Ground state of 30 particles with the inverse-cube repulsion 1/r³ in a hard-walled ball

30 identical classical particles are confined to the ball ρ ≤ 1 in 3 dimensions. Each of the 435 pairs adds v = 1/r³, with r the straight-line distance. Enclose the lowest energy E₀ over all configurations.

Bounds are rounded outwards (lower ones down, upper ones up). Gaps come from the printed bounds, and shares of the gap are rounded so that they add up.

The tangent in r² at r = 1.44 gives v ≥ 0.83724 − 0.24226r² (rounded outwards). All points lie in a ball of squared radius 1, so Σ_pairs r² ≤ 900, and E₀ ≥ 146.

The best of 600 numerical descents (point group D3), with its particles grouped by ρ, and with distances and energies from the unrounded positions:
particles | ρ | nearest r | Σv within
1 | 0 | 1 | 0
29 | 1 | 0.63 to 0.69 | 353.902
Pairs between rows add 29.000. The total, verified and rounded up, gives E₀ ≤ 383.0.

Let K(x, x′) = Σ_m K_m(ρ, ρ′) P_m(cos γ), with Legendre polynomials of the angle γ at the centre. If each K_m is a positive semidefinite form in a few functions of ρ, then Σ_ij K, with i = j included, is a sum of squares. Subtracting it and sharing the one-body terms among the pairs gives E₀ ≥ 435 min [v − 2K(x, x′) + W(x) + W(x′)] with W = −K(x, x)/29. With functions adapted to the trial configuration above, a semidefinite program picks K at sampled positions, and the minimum is then bounded rigorously on small cells that cover all positions. Its dual, the relaxed optimum, is a pair distribution that no configuration need have. The table gives its (uncertified) particle count and mean ρ in zones cut midway between the rows above, omitting zones with under 0.01 and merging neighbours whose means nearly coincide. Gaps are relative to 30a|v′(a)| = 358, with a = 0.631 the median nearest distance.
functions for m = 0, 1, … | relaxed optimum | lower bound | gap | seconds
3 1 1 1 | 0.01 at 0.24, 29.99 at 1 | 268 | 32% | 4.6
4 2 2 2 1 1 | 30 at 1 | 346.2 | 10% | 5.6
5 3 3 2 2 1 1 1 | 1 at ≈0, 29 at 1 | 376.0 | 2.0% | 6.8
6 4 3 3 3 2 2 1 1 1 1 | 1 at ≈0, 29 at 1 | 378.6 | 1.2% | 6.8
7 5 4 4 3 3 3 2 2 2 2 1 1 | 1 at ≈0, 29 at 1 | 378.9 | 1.1% | 6.4

A harmonic costs nothing on a thin shell where its own sum vanishes. On the trial's largest row, the unrounded angles give Σ_ij P_m(cos γ) = 0, 0.02, 0.03, 0.07, 0.35, 0.84, 0.13, 3.16, 86.61, 121.82, 24.15, 2.22 for m = 1 to 12. Of the best kernel's gap of 4.1 (with shares from unrounded values), 25% is the trial's Σ_ij K, led by m = 6 (8%), m = 5 (6%) and m = 8 (4%). Passing from sampled positions to whole cells loses 5%, and the rest is pairs above the minimum.

The number n of particles with ρ < 0.5 is 1 in the trial and 1 in the best kernel's relaxed optimum. Once n is fixed, pairs with two, one or no particles there can have separate minima. For n = 1 a new kernel gives 29 × 0.8453 + 406 × 0.8722 ≥ 378.6. One more kernel is made for n = 0 and one for n = 2 to 30 together (15 s in all), and each n takes the best bound from any kernel, the earlier ones included:
n | E, at least
0 | 382.2
1 | 378.9
2 | 384.6
3 | 392.2
4 to 30 | 400.6
Bounds above 383.0 rule out all but n = 0 and 1 for a ground state. In all, 378.9 ≤ E₀ ≤ 383.0, a gap of 1.1% against the tangent's 66%.